Inner projections for two particles on a sphere, with softened dipolar repulsion

Two spin-½ fermions on the surface of a sphere in ℝ³ have H = −½(∇₁² + ∇₂²) + V, with V = 5/(1 + r³) along the chord r, for unit radius. E is the lowest level of symmetry ³Pᵉ, whose states are functions of r times x₁y₂ − x₂y₁.

Bounds are rounded outwards (lower ones down, upper ones up). Gaps come from the printed numbers.

Write the state as f(r) times the free state with orbital momenta 1 and 1. On f, H = 2 + K + V, and means ⟨…⟩ have the weight r³(4 − r²) on [0, 2]. Here Krᵏ = ¼k(k + 6) rᵏ − k(k + 2) rᵏ⁻², so Kr² = −8 + 4r² and Kr³ = −15r + (27/4)r³. Its levels are 0, 4, 10, … ⟨Krᵏ⟩ = 0 and ⟨r⟩ = 48/35 give ⟨r²⟩ = 2, ⟨r³⟩ = 64/21, ⟨r⁴⟩ = 24/5, ⟨r⁵⟩ = 256/33, ⟨r⁶⟩ = 64/5, ⟨r⁷⟩ = 3072/143, ⟨r⁸⟩ = 256/7 and ⟨r⁹⟩ = 4096/65.

Schwarz's inequality gives V ≥ |g⟩⟨g|/⟨g²/V⟩ for any g. Choosing g = (K − ε)f makes this weaker repulsion solvable: it lifts as many of K's levels above ε as the quadratic form G = ⟨fg⟩ + ⟨g²/V⟩ has negative directions. Try f = 1, with Kf = 0 and 1/V = (1 + r³)/5:
⟨(1 + r³)f²⟩ = ⟨1 + r³⟩ = 1 + 64/21 = 85/21.
So G = (17/21)ε² − ε, negative from 0 to 1.235. Hence E − 2 ≥ 1.235.

At ε = 1.441, one level must be lifted:
f = 1 + 0.62r² − 0.11r³
g = −6.401 + 1.65r + 1.58658r² − 0.58399r³
⟨fg⟩ ≈ ⟨−6.401 + 1.65r − 2.38204r² + 1.14312r³ + 0.8021796r⁴ − 0.5365976r⁵ + 0.0642389r⁶⟩ ≈ −4.90841
⟨g²/V⟩ ≈ ⟨8.1945602 − 4.22466r − 3.5177794r² + 10.736951r³ − 4.1066462r⁴ − 3.8883982r⁵ + 2.6105997r⁶ + 0.11801382r⁷ − 0.37061874r⁸ + 0.068208864r⁹⟩ ≈ 4.90593.
G ≈ −0.00248 < 0, so E − 2 ≥ 1.441. Bazley's projection on 1, 2, 4, 8 and 16 of K's eigenfunctions gives 1.235, 1.430, 1.441860, 1.44192477 and 1.441925433.

Building f from the first n of 1, r², r³, …, with Rayleigh–Ritz in the same, encloses E − 2. Gaps are relative to V's shift of this level, about 1.44.
n | lower | upper | gap | time
2 | 1.430 | 1.444 | 0.97% | 10 ms
3 | 1.44172 | 1.44196 | 0.017% | 10 ms
4 | 1.44175 | 1.44194 | 0.013% | 10 ms
6 | 1.4419225 | 1.4419256 | 0.00022% | 20 ms
8 | 1.441925407 | 1.441925434 | 1.9×10⁻⁶% | 40 ms
So, with Bazley's lower bound, 3.441925433 ≤ E ≤ 3.441925434.